Exactly solvable pieces for the spin-1/2 Heisenberg model on the stacked J₁–J₂ honeycomb lattice, J = (1, 1/2, 1/2)

Spins 1/2 sit on the infinite stacked J₁–J₂ honeycomb lattice (identical layers directly above each other). Its 3D cell has two sites (A1, A2), and A2(−1,0,0) is A2 shifted by (−1,0,0) cells. Each cell's eleven bonds form three symmetry classes:
class 1, J₁ = 1: A1–A2, A1–A2(−1,0,0), A1–A2(0,−1,0) (in a layer, making sheets)
class 2, J₂ = 1/2: A1–A1(1,0,0), A1–A1(0,1,0), A1–A1(1,−1,0), A2–A2(1,0,0), A2–A2(0,1,0), A2–A2(1,−1,0) (in a layer, making sheets)
class 3, J₃ = 1/2: A1–A1(0,0,1), A2–A2(0,0,1) (between layers, making chains)
H = Σ J Sᵢ·Sⱼ counts each bond once, with ħ = 1. Bound the ground-state energy per site, e.

Decimal bounds are rounded outwards (lower ones down, upper ones up). Gaps and percentages come from the printed numbers.

Let cₖ be the mean of ⟨S·S⟩ over class k. The classes have 3/2, 3 and 1 bonds per site, so e = (3/2)c₁ + (3/2)c₂ + (1/2)c₃. An operator inequality on a small piece, averaged over its symmetry copies, constrains c₁, c₂ and c₃ in any state. Minimizing e under such constraints gives a lower bound. A piece's sites are numbered as listed, and a sum of spins shares its letter with its quantum number.

Single bonds allow −3/4 ≤ c₁, c₂, c₃ ≤ 1/4, so e ≥ −21/8, with the optimum c = (−3/4, −3/4, −3/4).

Stars.
(a) On the five-arm star {A1, A2, A1(0,0,1), A1(0,0,−1), A2(−1,0,0), A2(0,−1,0)}, K = S₂+…+S₆ and T = S₁+K give S₁·K = (1/2)T(T+1) − (1/2)K(K+1) − 3/8, with minimum −7/4 at (K, T) = (5/2, 2) (next −5/4 at (3/2, 1), then −3/4 at (1/2, 0)). Its bonds 1–2, 1–5, 1–6 (class 1) and 1–3, 1–4 (class 3) give 3c₁ + 2c₃ ≥ −7/4, which the last optimum's −15/4 violates.
(b) On the nine-arm star {A1, A2, A1(1,0,0), A1(−1,0,0), A1(0,1,0), A1(0,−1,0), A2(−1,0,0), A2(0,−1,0), A1(1,−1,0), A1(−1,1,0)}, K = S₂+…+S₁₀ and T = S₁+K give S₁·K = (1/2)T(T+1) − (1/2)K(K+1) − 3/8, with minimum −11/4 at (K, T) = (9/2, 4) (next −9/4 at (7/2, 3), then −7/4 at (5/2, 2)). Its bonds 1–2, 1–7, 1–8 (class 1) and 1–3, 1–4, 1–5, 1–6, 1–9, 1–10 (class 2) give 3c₁ + 6c₂ ≥ −11/4, which the last optimum's −27/4 violates.
By (a) and (b), e = (1/4)(3c₁ + 2c₃) + (1/4)(3c₁ + 6c₂) ≥ −7/16 − 11/16 = −9/8, now at c = (−5/12, −1/4, −1/4).

Simplices.
(c) On the triangle {A1, A2, A1(1,0,0)}, T = S₁+S₂+S₃ gives S₁·S₂ + S₁·S₃ + S₂·S₃ = (1/2)T(T+1) − 9/8, with minimum −3/4 at T = 1/2 (next 3/4 at 3/2). Its bonds 1–2, 2–3 (class 1) and 1–3 (class 2) give 2c₁ + c₂ ≥ −3/4, which the last optimum's −13/12 violates.
The new optimum also rests on a piece of an earlier kind.
(d) On the eleven-arm star {A1, A2, A1(1,0,0), A1(−1,0,0), A1(0,1,0), A1(0,−1,0), A1(0,0,1), A1(0,0,−1), A2(−1,0,0), A2(0,−1,0), A1(1,−1,0), A1(−1,1,0)}, K = S₂+…+S₁₂ and T = S₁+K give S₁·K = (1/2)T(T+1) − (1/2)K(K+1) − 3/8, with minimum −13/4 at (K, T) = (11/2, 5) (next −11/4 at (9/2, 4), then −9/4 at (7/2, 3)). Its three class-1, six class-2 and two class-3 bonds give 3c₁ + 6c₂ + 2c₃ ≥ −13/4, which the last optimum's −13/4 just meets.
By (a), (d) and (c), e = (1/16)(3c₁ + 2c₃) + (3/16)(3c₁ + 6c₂ + 2c₃) + (3/8)(2c₁ + c₂) ≥ −7/64 − 39/64 − 9/32 = −1, now at c = (−1/4, −1/4, −1/2).

Complete multipartite pieces gain nothing, as c = (−1/4, −1/4, −1/2) still satisfies all 5 inequalities kept for these pieces, which aren't listed here.

Pieces with weighted inner bonds.
(e) On the 6-site piece {A1, A2, A1(1,0,0), A1(0,1,0), A2(−1,0,0), A2(0,−1,0)}, K = S₁+S₂, L = S₃+S₄+S₅+S₆ and T = K+L give K·L + 3S₁·S₂ = (1/2)T(T+1) − (1/2)L(L+1) + K(K+1) − 9/4, with minimum −9/4 at (K, L, T) = (0, 0, 0), (0, 1, 1), (0, 2, 2) and (1, 2, 1) (next −5/4 at (1, 1, 0)). Its bonds 1–2, 1–5, 1–6, 2–3, 2–4 (class 1) and 1–3, 1–4, 2–5, 2–6 (class 2), counted with their weights, give 7c₁ + 4c₂ ≥ −9/4, which the last optimum's −11/4 violates.
(f) On the 6-site piece {A1, A1(0,0,1), A1(0,0,−1), A2, A2(−1,0,0), A2(0,−1,0)}, K = S₄+S₅+S₆, L = S₂+S₃+K and T = S₁+L give 3S₁·L + S₄·S₅ + S₄·S₆ + S₅·S₆ = (3/2)T(T+1) − (3/2)L(L+1) + (1/2)K(K+1) − 9/4, with minimum −9/2 at (K, L, T) = (1/2, 3/2, 1) and (3/2, 5/2, 2) (next −3 at (1/2, 1/2, 0) and (3/2, 3/2, 1)). Its bonds 1–4, 1–5, 1–6 (class 1), 4–5, 4–6, 5–6 (class 2) and 1–2, 1–3 (class 3), counted with their weights, give 9c₁ + 3c₂ + 6c₃ ≥ −9/2, which the last optimum's −6 violates.
(g) On the 9-site piece {A1, A1(0,0,1), A1(0,0,−1), A1(1,0,0), A1(0,1,0), A1(−1,0,0), A1(−1,1,0), A1(0,−1,0), A1(1,−1,0)}, K = S₄+S₅, L = S₆+S₇, M = S₈+S₉, N = S₂+S₃+K+L+M and T = S₁+N give 2S₁·N + S₈·S₉ + S₆·S₇ + S₄·S₅ = T(T+1) − N(N+1) + (1/2)M(M+1) + (1/2)L(L+1) + (1/2)K(K+1) − 3, with minimum −17/4 at (K, L, M, N, T) = (0, 0, 0, 1, 1/2), (0, 0, 1, 2, 3/2), (0, 1, 1, 3, 5/2) and (1, 1, 1, 4, 7/2) (next −13/4), up to swapping like groups of sites. Its nine class-2 and two class-3 bonds, counted with their weights, give 15c₂ + 4c₃ ≥ −17/4, which the last optimum's −23/4 violates.
By (e), (f) and (g), e = (3/20)(7c₁ + 4c₂) + (1/20)(9c₁ + 3c₂ + 6c₃) + (1/20)(15c₂ + 4c₃) ≥ −27/80 − 9/40 − 17/80 = −31/40, now at c = (−97/460, −89/460, −31/92).

Trial states give upper bounds.
Put A2 down and A1 up, reversing with each step along the second or third axis. Then 2 of 3, 4 of 6 and 2 of 2 bonds are antiparallel, so c = (−1/12, −1/12, −1/4) and e ≤ −3/8 = −0.375.
On each antiparallel bond, with i up and j down, now apply exp(−2iθ SˣᵢSʸⱼ), and write s = sin θ, u = cos θ. These gates commute, and a partner of spin S shortens a site's mean spin by u^(2S). Summing 2S over a site's partners gives m = 8. With g = uᵐ⁻¹, a gated bond's ⟨S·S⟩ is multiplied by gᵢgⱼ + s(gᵢ + gⱼ), and any other's by u^(2S) for each partner that its ends don't share:
  c₁ = (1/12)u⁸ − (1/6)u¹⁴ − (1/3)su⁷
  c₂ = (1/12)u¹⁰ − (1/6)u¹⁴ − (1/3)su⁷
  c₃ = −(1/4)u¹⁴ − (1/2)su⁷
At s = 0.17, c ≈ (−0.11277, −0.11491, −0.28031) and e ≤ −0.4816.
Or isolate the bond {A1, A2}, repeated in every cell. Rotation-averaged ground states make all other bonds vanish. So e ≤ (−3/4)/2 = −3/8 = −0.375.

Each row keeps the pieces above it, except in the last column. Gaps run from the exact fractions above to the −0.4816 of the gated state, relative to its magnitude.
pieces added | inequalities kept for these pieces (the strongest for each left side) | e ≥ | gap | e ≥ from these and single bonds
single bonds | 6 | −2.6250 | 445% | −2.6250
stars | 22 | −1.1250 | 134% | −1.1250
simplices | 3 | −1.0000 | 108% | −1.1250
complete multipartite pieces | 5 | −1.0000 | 108% | −1.1250
pieces with weighted inner bonds | 101 | −0.7750 | 61% | −0.7750
The last column also rests on:
  3c₂ ≥ −3/4, from equal weights on the triangle {A1, A1(1,0,0), A1(1,−1,0)}
  4c₁ + 4c₂ ≥ −2, from equal weights on the square pyramid {A2, A1, A2(1,−1,0), A1(1,0,0), A2(0,−1,0)}
  for simplices, e = (1/2)c₃ + (1/4)(3c₂) + (3/4)(2c₁ + c₂) ≥ −3/8 − 3/16 − 9/16 = −9/8
  for complete multipartite pieces, e = (1/2)c₃ + (3/8)(4c₁ + 4c₂) ≥ −3/8 − 3/4 = −9/8
Of the inequalities kept in all rows together, 122 aren't printed above, as no bound in the table needs them.

So −0.7750 ≤ e ≤ −0.4816. The gated state leaves slack 1.0010 in (e), 1.4585 in (f) and 1.4051 in (g). Multiplied by 3/20, 1/20 and 1/20, that is 51%, 25% and 24% of the gap of 0.2934. With e ≤ −0.4816, single bonds and the lettered inequalities force −0.415 ≤ c₁ ≤ 0.011; −0.350 ≤ c₂ ≤ 0.164; c₃ ≥ −0.720.

Varying J₂ alone also uses:
  9c₁ + 3c₂ + 3c₃ ≥ −15/4, from weights 3 (1–2, 1–3, 1–4, 1–5) and 1 (3–4, 3–5, 4–5) on the 5-site piece {A1, A1(0,0,1), A2, A2(−1,0,0), A2(0,−1,0)}
  5c₁ + 6c₂ ≥ −9/4, from weights 1 (1–2, 1–3, 1–4, 1–5, 1–6, 2–3, 2–4, 2–5, 2–6, 3–4, 5–6) on the 6-site piece {A1, A2, A1(1,0,0), A1(0,1,0), A2(−1,0,0), A2(0,−1,0)}
  15c₂ ≥ −13/4, from weights 2 (1–2, 1–3, 1–4, 1–5, 1–6, 1–7) and 1 (2–3, 4–5, 6–7) on the three-triangle windmill {A1, A1(1,0,0), A1(0,1,0), A1(−1,0,0), A1(−1,1,0), A1(0,−1,0), A1(1,−1,0)}
The bound is then a broken line:
J₂ | optimal c | e ≥
0 to 1/6 | (−5/12, 1/4, −1/4) | −3/4 + (3/4)J₂
1/6 to 19/84 | (−7/20, 1/20, −1/4) | −13/20 + (3/20)J₂
19/84 to 51/56 | (−97/460, −89/460, −31/92) | −223/460 − (267/460)J₂
51/56 to 49/40 | (−9/44, −9/44, −13/44) | −5/11 − (27/44)J₂
49/40 to 2 | (−19/100, −13/60, −1/4) | −41/100 − (13/20)J₂